Ising three-leg ladder, with J₁, J₂, J₃, J₄, J₅ and h

Each cell of an infinite three-leg ladder has spins a, b and c, each ±1. A prime marks a spin of the previous cell. The energy is the sum over cells of w = J₁(ab + bc) + J₂(aa′ + cc′) + J₃bb′ + J₄ac + J₅(ac′ + ca′) − h(a + b + c). Bound the least energy per cell, E₀, over all sequences, for (J₁, J₂, J₃, J₄, J₅, h) = (3, −1, 2, 1, 1, 1), (2, 1, 2, 1, −2, 3) and (2, 2, −3, 2, 1, 3).

A sequence is a walk v → v′ on 8 states, the last cell, and w(x) is the cost of appending x. For any function u, u(v′) − u(v) telescopes, so E₀ ≥ min [w + u(v′) − u(v)] over all steps. Any cycle's mean cost is an upper bound, and the best u reaches the minimum mean cycle.

For (3, −1, 2, 1, 1, 1), no step is cheaper than appending +−+ to +++, so E₀ ≥ −6 − 2 − 2 + 1 + 2 − 1 = −8. Let fₖ(v) = min [w + fₖ₋₁(v′)], with f₀ = 0, be the least cost of k steps from v.

v | w(+++) | w(++−) | w(+−+) | w(+−−) | w(−++) | w(−+−) | w(−−+) | w(−−−) | f₁ | f₂ | f₃ | f₄
+++ | 6 | 0 | −8 | −2 | 0 | −2 | −2 | 8 | −8 | −14 | −22 | −28
++− | 6 | −4 | −8 | −6 | 4 | −2 | 2 | 8 | −8 | −14 | −22 | −28
+−+ | 2 | −4 | −4 | 2 | −4 | −6 | 2 | 12 | −6 | −14 | −20 | −28
+−− | 2 | −8 | −4 | −2 | 0 | −6 | 6 | 12 | −8 | −16 | −22 | −30
−++ | 6 | 4 | −8 | 2 | −4 | −2 | −6 | 8 | −8 | −14 | −22 | −28
−+− | 6 | 0 | −8 | −2 | 0 | −2 | −2 | 8 | −8 | −14 | −22 | −28
−−+ | 2 | 0 | −4 | 6 | −8 | −6 | −2 | 12 | −8 | −16 | −22 | −30
−−− | 2 | −4 | −4 | 2 | −4 | −6 | 2 | 12 | −6 | −14 | −20 | −28

Cutting the walk into free pieces of k steps gives E₀ ≥ min fₖ/k = −8, −8, −22/3, −15/2. Karp's algorithm finds the cycle (++− +−−), which gives E₀ ≤ −7, leaving gaps of 5.3%, 5.3%, 1.8%, 2.6%. Gaps are relative to the full range of the energy per cell, from the minimum to the maximum mean cycle, 19. Take u = min [fₖ + 7k] over k = 0 to 4. Then no excess Δ = w + u(v′) − u(v) + 7 is negative:

v | u | Δ(+++) | Δ(++−) | Δ(+−+) | Δ(+−−) | Δ(−++) | Δ(−+−) | Δ(−−+) | Δ(−−−)
+++ | −1 | 13 | 7 | 0 | 4 | 7 | 5 | 4 | 16
++− | −1 | 13 | 3 | 0 | 0 | 11 | 5 | 8 | 16
+−+ | 0 | 8 | 2 | 3 | 7 | 2 | 0 | 7 | 19
+−− | −2 | 10 | 0 | 5 | 5 | 8 | 2 | 13 | 21
−++ | −1 | 13 | 11 | 0 | 8 | 3 | 5 | 0 | 16
−+− | −1 | 13 | 7 | 0 | 4 | 7 | 5 | 4 | 16
−−+ | −2 | 10 | 8 | 5 | 13 | 0 | 2 | 5 | 21
−−− | 0 | 8 | 2 | 3 | 7 | 2 | 0 | 7 | 19

Δ vanishes along +−− → ++− → +−−, which repeats (++− +−−), so E₀ = 2J₂ − J₃ − J₄ − 2J₅ = −7. The only other such cycles, (+−+ −+−) and (−++ −−+), share no state with it or each other, so there is no residual entropy. Now vary h ≥ 0 alone. As E₀ is concave, certificates at the crossings and limits (not shown) prove the whole table.

a ground state | E₀ | range
(++− +−−) | −7 | 0 ≤ h ≤ 2
(++− +−+) | −5 − h | 2 ≤ h ≤ 4
(+++ +−+) | −1 − 2h | 4 ≤ h ≤ 10
(+++) | 9 − 3h | h ≥ 10

For (2, 1, 2, 1, −2, 3), no step is cheaper than appending −++ to +−−, so E₀ ≥ −2 − 2 − 1 − 4 − 3 = −12.

v | w(+++) | w(++−) | w(+−+) | w(+−−) | w(−++) | w(−+−) | w(−−+) | w(−−−) | f₁ | f₂ | f₃ | f₄
+++ | −4 | −2 | −10 | 0 | −2 | 4 | 0 | 14 | −10 | −18 | −28 | −36
++− | −2 | 4 | −8 | 6 | −8 | 2 | −6 | 12 | −8 | −18 | −26 | −36
+−+ | −8 | −6 | −6 | 4 | −6 | 0 | 4 | 18 | −8 | −18 | −26 | −36
+−− | −6 | 0 | −4 | 10 | −12 | −2 | −2 | 16 | −12 | −20 | −30 | −38
−++ | −2 | −8 | −8 | −6 | 4 | 2 | 6 | 12 | −8 | −18 | −26 | −36
−+− | 0 | −2 | −6 | 0 | −2 | 0 | 0 | 10 | −6 | −14 | −24 | −32
−−+ | −6 | −12 | −4 | −2 | 0 | −2 | 10 | 16 | −12 | −20 | −30 | −38
−−− | −4 | −6 | −2 | 4 | −6 | −4 | 4 | 14 | −6 | −14 | −24 | −32

So E₀ ≥ min fₖ/k = −12, −10, −10, −19/2. Karp's algorithm finds the cycle (+++ +−+), which gives E₀ ≤ −9, leaving gaps of 13%, 4.3%, 4.3%, 2.2%. Gaps are relative to the full range, 23. Take u = min [fₖ + 9k] over k = 0 to 4. Then no excess Δ = w + u(v′) − u(v) + 9 is negative:

v | u | Δ(+++) | Δ(++−) | Δ(+−+) | Δ(+−−) | Δ(−++) | Δ(−+−) | Δ(−−+) | Δ(−−−)
+++ | −1 | 5 | 8 | 0 | 7 | 8 | 14 | 7 | 24
++− | 0 | 6 | 13 | 1 | 12 | 1 | 11 | 0 | 21
+−+ | 0 | 0 | 3 | 3 | 10 | 3 | 9 | 10 | 27
+−− | −3 | 5 | 12 | 8 | 19 | 0 | 10 | 7 | 28
−++ | 0 | 6 | 1 | 1 | 0 | 13 | 11 | 12 | 21
−+− | 0 | 8 | 7 | 3 | 6 | 7 | 9 | 6 | 19
−−+ | −3 | 5 | 0 | 8 | 7 | 12 | 10 | 19 | 28
−−− | 0 | 4 | 3 | 7 | 10 | 3 | 5 | 10 | 23

Δ vanishes along +−+ → +++ → +−+, which repeats (+++ +−+), so E₀ = 2J₂ − J₃ + J₄ + 2J₅ − 2h = −9. The only other such cycles, (++− −−+) and (+−− −++), share no state with it or each other, so there is no residual entropy. Now vary h ≥ 0 alone.

a ground state | E₀ | range
(++− −−+) | −9 | 0 ≤ h ≤ 3
(+++ +−+) | −3 − 2h | 3 ≤ h ≤ 8
(+++) | 5 − 3h | h ≥ 8

For (2, 2, −3, 2, 1, 3), no step is cheaper than appending +−+ to −−−, so E₀ ≥ −4 − 4 − 3 + 2 − 2 − 3 = −14.

v | w(+++) | w(++−) | w(+−+) | w(+−−) | w(−++) | w(−+−) | w(−−+) | w(−−−) | f₁ | f₂ | f₃ | f₄
+++ | 0 | −8 | 4 | 4 | −8 | −8 | 4 | 12 | −8 | −20 | −28 | −40
++− | −6 | −6 | −2 | 6 | −10 | −2 | 2 | 18 | −10 | −20 | −30 | −40
+−+ | 6 | −2 | −2 | −2 | −2 | −2 | −2 | 6 | −2 | −14 | −22 | −34
+−− | 0 | 0 | −8 | 0 | −4 | 4 | −4 | 12 | −8 | −14 | −24 | −34
−++ | −6 | −10 | −2 | 2 | −6 | −2 | 6 | 18 | −10 | −20 | −30 | −40
−+− | −12 | −8 | −8 | 4 | −8 | 4 | 4 | 24 | −12 | −20 | −32 | −40
−−+ | 0 | −4 | −8 | −4 | 0 | 4 | 0 | 12 | −8 | −14 | −24 | −34
−−− | −6 | −2 | −14 | −2 | −2 | 10 | −2 | 18 | −14 | −16 | −28 | −36

So E₀ ≥ min fₖ/k = −14, −10, −32/3, −10. Karp's algorithm finds the cycle (+++ −+−), which gives E₀ ≤ −10, leaving gaps of 14%, 0, 2.4%, 0. Gaps are relative to the full range, 28. Take u = min [fₖ + 10k] over k = 0 to 4. Then no excess Δ = w + u(v′) − u(v) + 10 is negative:

v | u | Δ(+++) | Δ(++−) | Δ(+−+) | Δ(+−−) | Δ(−++) | Δ(−+−) | Δ(−−+) | Δ(−−−)
+++ | 0 | 10 | 2 | 14 | 14 | 2 | 0 | 14 | 18
++− | 0 | 4 | 4 | 8 | 16 | 0 | 6 | 12 | 24
+−+ | 0 | 16 | 8 | 8 | 8 | 8 | 6 | 8 | 12
+−− | 0 | 10 | 10 | 2 | 10 | 6 | 12 | 6 | 18
−++ | 0 | 4 | 0 | 8 | 12 | 4 | 6 | 16 | 24
−+− | −2 | 0 | 4 | 4 | 16 | 4 | 14 | 16 | 32
−−+ | 0 | 10 | 6 | 2 | 6 | 10 | 12 | 10 | 18
−−− | −4 | 8 | 12 | 0 | 12 | 12 | 22 | 12 | 28

Δ vanishes along −+− → +++ → −+−, which repeats (+++ −+−), so E₀ = J₃ + J₄ − 2J₂ − 2J₅ − h = −10. The only other such cycle, (++− −++), shares no state with it, so there is no residual entropy. Now vary h ≥ 0 alone.

a ground state | E₀ | range
(+++ −+−) | −7 − h | 0 ≤ h ≤ 6
(+++ ++−) | −1 − 2h | 6 ≤ h ≤ 10
(+++) | 9 − 3h | h ≥ 10